Ground-state bootstrap of a triangle of double wells with a tail

On the whole of ℝ⁴, with ħ = 1, H = ½(p_x² + p_y² + p_z² + p_w²) + V and
  V = −0.5(x² + y² + z² + w²) + 0.5(x⁴ + y⁴ + z⁴ + w⁴) + 2[(x − y)² + (x − z)²] + (yz + zw).
Bound the ground energy E₀ on both sides.

Bounds, including derived ones, are rounded outwards (lower ones down, upper ones up). Widths and growth factors come from the printed numbers.

Expanded, V = 0.5x⁴ + 0.5y⁴ + 0.5z⁴ + 0.5w⁴ + 3.5x² − 4xy − 4xz + 1.5y² + yz + 1.5z² + zw − 0.5w². The ground state is invariant under (x, y, z, w) → (−x, −y, −z, −w). The partial derivatives of V are
  V_x = 2x³ + 7x − 4y − 4z
  V_y = 2y³ − 4x + 3y + z
  V_z = 2z³ − 4x + y + 3z + w
  V_w = 2w³ + z − w
Stationarity, ⟨[H, O]⟩ = 0, gives
  O = xp_x: ⟨p_x²⟩ = 2⟨x⁴⟩ + 7⟨x²⟩ − 4⟨xy⟩ − 4⟨xz⟩
  O = yp_y: ⟨p_y²⟩ = 2⟨y⁴⟩ − 4⟨xy⟩ + 3⟨y²⟩ + ⟨yz⟩
  O = zp_z: ⟨p_z²⟩ = 2⟨z⁴⟩ − 4⟨xz⟩ + ⟨yz⟩ + 3⟨z²⟩ + ⟨zw⟩
  O = wp_w: ⟨p_w²⟩ = 2⟨w⁴⟩ + ⟨zw⟩ − ⟨w²⟩
  O = xp_y − yp_x: −2⟨x³y⟩ + 2⟨xy³⟩ − 4⟨x²⟩ − 4⟨xy⟩ + ⟨xz⟩ + 4⟨y²⟩ + 4⟨yz⟩ = 0
  O = xp_z − zp_x: −2⟨x³z⟩ + 2⟨xz³⟩ − 4⟨x²⟩ + ⟨xy⟩ − 4⟨xz⟩ + ⟨xw⟩ + 4⟨yz⟩ + 4⟨z²⟩ = 0
So E₀ = ⟨ε⟩, with ε = 1.5x⁴ + 1.5y⁴ + 1.5z⁴ + 1.5w⁴ + 7x² − 8xy − 8xz + 3y² + 2yz + 3z² + 2zw − w².

Every state has ⟨O†O⟩ ≥ 0, and the ground state also has ⟨O†[H, O]⟩ ≥ 0, as O cannot lower its energy. For O = ∂_x + W, with a polynomial W, these are ⟨P⟩ ≥ 0 and ⟨N⟩ ≥ 0, where
  P = xV_x + W² − W_x, N = ½V_xx − 2WV_x + 0.5|∇W|², and likewise in the other variables.

From below:
  O = ∂_x + 2.4x − 0.9y − 0.9z + 0.1w: P₁ = 2x⁴ + 12.76x² − 8.32xy − 8.32xz + 0.48xw + 0.81y² + 1.62yz − 0.18yw + 0.81z² − 0.18zw + 0.01w² − 2.4
  O = ∂_y − 0.9x + 1.7y + 0.1w: P₂ = 2y⁴ + 0.81x² − 7.06xy − 0.18xw + 5.89y² + yz + 0.34yw + 0.01w² − 1.7
  O = ∂_z − 0.9x + 1.7z + 0.4w: P₃ = 2z⁴ + 0.81x² − 7.06xz − 0.72xw + yz + 5.89z² + 2.36zw + 0.16w² − 1.7
  O = ∂_w + 0.1x + 0.1y + 0.4z + 0.8w: P₄ = 2w⁴ + 0.01x² + 0.02xy + 0.08xz + 0.16xw + 0.01y² + 0.08yz + 0.16yw + 0.16z² + 1.64zw − 0.36w² − 0.8
  ε − 0.5P₁ − 0.5P₂ − 0.5P₃ − 0.5P₄ = 0.5x⁴ + 0.5y⁴ + 0.5z⁴ + 0.5w⁴ − 0.195x² − 0.32xy − 0.35xz + 0.13xw − 0.355y² + 0.15yz − 0.16yw − 0.43z² + 0.09zw − 0.91w² + 3.3
This is 2.35 plus a sum of squares, whose exact Gram matrix has size 11.
Hence E₀ ≥ 2.35.

From above:
  O = ∂_x + 3.3x − 0.12y − 0.1z + 0.12w: N₅ = −13.2x⁴ + 0.48x³y + 0.4x³z − 0.48x³w − 43.2x² + 28.08xy + 27.8xz − 1.68xw − 0.96y² − 1.76yz + 0.96yw − 0.8z² + 0.96zw + 8.9644
  O = ∂_y − 0.12x + 2.6y + 0.09z + 0.07w: N₆ = 0.48xy³ − 10.4y⁴ − 0.36y³z − 0.28y³w − 0.96x² + 21.52xy + 0.96xz + 0.56xw − 12.6y² − 5.74yz − 0.42yw − 0.18z² − 0.14zw + 4.8937
  O = ∂_z − 0.1x + 0.09y + 2.6z + 0.16w: N₇ = 0.4xz³ − 0.36yz³ − 10.4z⁴ − 0.64z³w − 0.8x² + 0.92xy + 21.4xz + 1.48xw − 0.18y² − 5.74yz − 0.5yw − 12.6z² − 6.16zw − 0.32w² + 4.90185
  O = ∂_w + 0.12x + 0.07y + 0.16z + 2.3w: N₈ = −0.48xw³ − 0.28yw³ − 0.64zw³ − 9.2w⁴ − 0.24xz + 0.24xw − 0.14yz + 0.14yw − 0.32z² − 4.28zw + 7.6w² + 2.16745
  −ε − 0.15N₅ − 0.19N₆ − 0.2N₇ − 0.19N₈ = 0.48x⁴ − 0.072x³y − 0.06x³z + 0.072x³w − 0.0912xy³ − 0.08xz³ + 0.0912xw³ + 0.476y⁴ + 0.0684y³z + 0.0532y³w + 0.072yz³ + 0.0532yw³ + 0.58z⁴ + 0.128z³w + 0.1216zw³ + 0.248w⁴ − 0.1776x² − 0.4848xy − 0.5868xz − 0.196xw − 0.426y² + 0.5292yz + 0.0092yw − 0.265z² − 0.0722zw − 0.38w² − 3.6666485
This is −4.4 plus a sum of squares, whose exact Gram matrix has size 11.
Hence E₀ ≤ 4.4.

Give weight 1 to x, y, z and w and weight 2 to each momentum. Both conditions, for all O up to a total weight, and stationarity, for products of two such O, form a semidefinite program in the moments. Its least and greatest ⟨H⟩ bound E₀, and its duals are checked exactly. The width between the bounds is relative to the zero-point energy, E₀ − min V ≈ 3.91.

constraints | free moments | lower | upper | width | seconds
⟨V⟩ with position moments only | 45 | −0.6571 | none | — | 0.04
weight 2, without ⟨O†[H, O]⟩ ≥ 0 | 39 | 2.55 | none | — | 0.06
weight 2 (19 operators) | 39 | 2.55 | 4.00 | 0.37 | 0.09
weight 3 (55 operators) | 143 | 3.2411 | 3.36 | 0.030 | 2

Trial states give E₀ ≤ 3.64 (Hartree product) and E₀ ≤ 3.2503 (20 oscillator states a variable). The bootstrap's upper bound passes the first at weight 3.

With constraints left out at weight 3, each bound's distance from the opposite end of the best interval, [3.2411, 3.2503], grows by the factor in brackets:

restriction | lower | upper
momenta appear in no product | 3.234 (×1.8) | 3.74 (×4.2)
no O above weight 2 mixes three variables | 3.2410 (×1.0) | 3.36 (×1.0)
⟨O†[H, O]⟩ ≥ 0 only to weight 2, stationarity kept | 2.55 (×76) | 4.00 (×6.4)
no O of weight 3 acts on x | 3.180 (×7.6) | 3.44 (×1.7)
no O of weight 3 acts on y | 3.14 (×12) | 3.50 (×2.2)

The same constraints bound other means. The further columns are uncertified.

mean of | certified at weight 3 | a loose optimum at weight 2, without ⟨O†[H, O]⟩ ≥ 0 | Hartree product state
x² | [0.257, 0.283] | 0.45 | 0.18
y² | [0.291, 0.307] | 0.44 | 0.24
z² | [0.309, 0.352] | 0.57 | 0.24
w² | [0.43, 0.57] | 0.93 | 0.45
xy | [0.104, 0.123] | 0.26 | 0 within 10⁻⁴
zw | [−0.164, −0.085] | −0.40 | 0 within 10⁻⁴
yw | [−0.057, −0.010] | −0.19 | 0 within 10⁻⁴
x⁴ | [0.192, 0.223] | 0.20 | 0.092
p_x² | [1.328, 1.349] | 1.23 | 1.42

O = −0.56x − 0.36y − 0.67z + w + 0.04x³ has zero mean, ⟨O[H, O]⟩ ≤ 0.9302 and ⟨O²⟩ ≥ 1.0008, so E₁ − E₀ ≤ 0.930 (diagonalization gives 0.794). The variance of x is at least 0.257, so the dipole sum rule makes its polarizability at least 4 × 0.257² ≥ 0.264. The harmonic approximation min V + ½Σω, with min V ≈ −0.657 and ω ≈ 1.36, 1.91, 2.29, 3.72, gives 3.983, which is provably too high.